Temple and Lehmann bounds for a potential that changes its power in the d wave

In the continuum in three dimensions, H = −∇² + V(r) (ħ = 1, mass ½), with V(r) = 4(1 + r²)^(3/4). Bound the lowest level E with ℓ = 2, using N-term polynomials in r times r³ e^(−2.5r) or in r² times r³ e^(−0.7r²) as reduced radial functions. Errors are relative to the kinetic energy.

Bounds are rounded outwards (lower ones down, upper ones up), and Temple's parameter ρ is rounded down. Errors and the gap come from the printed numbers; errors marked "under" are worst cases, rounded up.

Temple's bound, E ≥ ⟨H⟩ − σ²/(ρ − ⟨H⟩) with σ² = ⟨H²⟩ − ⟨H⟩², follows from (H − E)(H − ρ) ≥ 0. It needs a ρ above ⟨H⟩ and no higher than the rest of this sector's spectrum. Interval arithmetic shows V + 6/r² ≥ 71.9599 + 0.20943776/sinh²(0.19r) − 67.362239 sech²(0.19r). That Pöschl–Teller potential, a constant plus α²s(s − 1)/sinh²(αr) − α²b(b + 1) sech²(αr) with α = 0.19, s = 2.96 and b = 42.7, adds −α²(b − s − 2n)² to that constant for n nodes. It therefore has its second level at 71.9599 − (0.19·37.74)² ≈ 20.542, so take ρ = 20.5. For reference, node counting gives 14.99192114 < E < 14.99192116, with a kinetic energy near 5.13. The tables give the N-term Ritz upper bound, that state's variance and Temple bound, and Lehmann's lower bound. Brackets give errors from the middle of the node count's interval.

For u = r³ e^(−2.5r), Hu/u = 15/r − 6.25 + 4(1 + r²)^(3/4). ⟨1/r⟩ = 5/6 ≈ 0.833333 and ⟨(1 + r²)^(3/4)⟩ ≈ 2.36080, so ⟨H⟩ ≈ 15.6932. The square is 225/r² − 187.5/r + 39.0625 + 16(1 + r²)^(3/2) + 120(1 + r²)^(3/4)/r − 50(1 + r²)^(3/4), so ⟨H²⟩ ≈ 187.500 − 156.250 + 39.063 + 102.492 + 205.021 − 118.040 ≈ 259.79 and σ² ≈ 13.51. Temple subtracts 13.51/4.807 ≈ 2.810.
With u normalized and ru added, the matrices of 1, H and H² are S ≈ [[1, 1.4], [1.4, 2.24]], H ≈ [[15.6932, 21.3765], [21.3765, 35.498]] and G ≈ [[259.785, 330.826], [330.826, 578.908]]. From the unrounded entries, Ritz's equation is λ² − 38.5592λ + 357.581 ≈ 0. Lehmann's bound, the best Temple bound in the span, is the root below ρ of det(G − ρH − λ(H − ρS)), here λ² − 60.0259λ + 655.437 ≈ 0.
N | Ritz | its σ² | its Temple bound | Lehmann
1 | 15.70 (14%) | 13.5 | 12.88 (41%) | 12.88 (41%)
2 | 15.53 (10%) | 7.57 | 14.00 (19%) | 14.34 (13%)
3 | 15.054 (1.2%) | 1.62 | 14.75 (4.7%) | 14.85 (2.8%)
4 | 15.045 (1.0%) | 1.97 | 14.68 (6.1%) | 14.86 (2.6%)
6 | 14.9945 (0.050%) | 0.159 | 14.965 (0.52%) | 14.979 (0.25%)
8 | 14.99281 (0.017%) | 0.0442 | 14.9847 (0.14%) | 14.9892 (0.053%)
At N = 8 (1.4 s), the Ritz state's innermost 1% of probability carries 28% of σ², and its outermost 1% carries 56%.

For u = r³ e^(−0.7r²), Hu/u = 9.8 − 1.96r² + 4(1 + r²)^(3/4). ⟨r²⟩ = 5/2 = 2.5 and ⟨(1 + r²)^(3/4)⟩ ≈ 2.52617318, so ⟨H⟩ ≈ 15.0046927. The square is 96.04 − 38.416r² + 3.8416r⁴ + 16(1 + r²)^(3/2) + 78.4(1 + r²)^(3/4) − 15.68r²(1 + r²)^(3/4), so ⟨H²⟩ ≈ 96.04000 − 96.04000 + 30.87000 + 110.27612 + 198.05198 − 113.97136 ≈ 225.22674 and σ² ≈ 0.08594. Temple subtracts 0.08594/5.495 ≈ 0.01564.
Adding r²u gives S ≈ [[1, 2.5], [2.5, 8.03571]], H ≈ [[15.0047, 37.8243], [37.8243, 132.091]] and G ≈ [[225.227, 574.153], [574.153, 2219.63]]. From the unrounded entries, Ritz's equation is λ² − 35.584037λ + 308.73201 ≈ 0. Lehmann's is λ² − 36.604904λ + 324.00121 ≈ 0.
N | Ritz | its σ² | its Temple bound | Lehmann
1 | 15.0047 (0.25%) | 0.0859 | 14.9890 (0.057%) | 14.9890 (0.057%)
2 | 14.9949 (0.058%) | 0.0337 | 14.9887 (0.063%) | 14.9890 (0.057%)
3 | 14.99209 (0.0033%) | 0.00288 | 14.99156 (0.0070%) | 14.99163 (0.0057%)
4 | 14.991944 (0.00045%) | 0.000518 | 14.991849 (0.0014%) | 14.991851 (0.0014%)
6 | 14.99192175 (0.000012%) | 0.0000204 | 14.9919180 (0.000061%) | 14.9919180 (0.000061%)
8 | 14.991921183 (under 9×10⁻⁷%) | 1.48×10⁻⁶ | 14.99192091 (4.7×10⁻⁶%) | 14.99192091 (4.7×10⁻⁶%)
At N = 8 (1.2 s), the Ritz state's innermost 1% of probability carries 27% of σ², and its outermost 1% carries 28%. The node count's ρ = 20.58 would take Lehmann's bound to 14.99192092 (4.5×10⁻⁶%).

With ρ = 20.5, the tables give at best 14.99192091 ≤ E ≤ 14.991921183, a gap of 5.3×10⁻⁶%.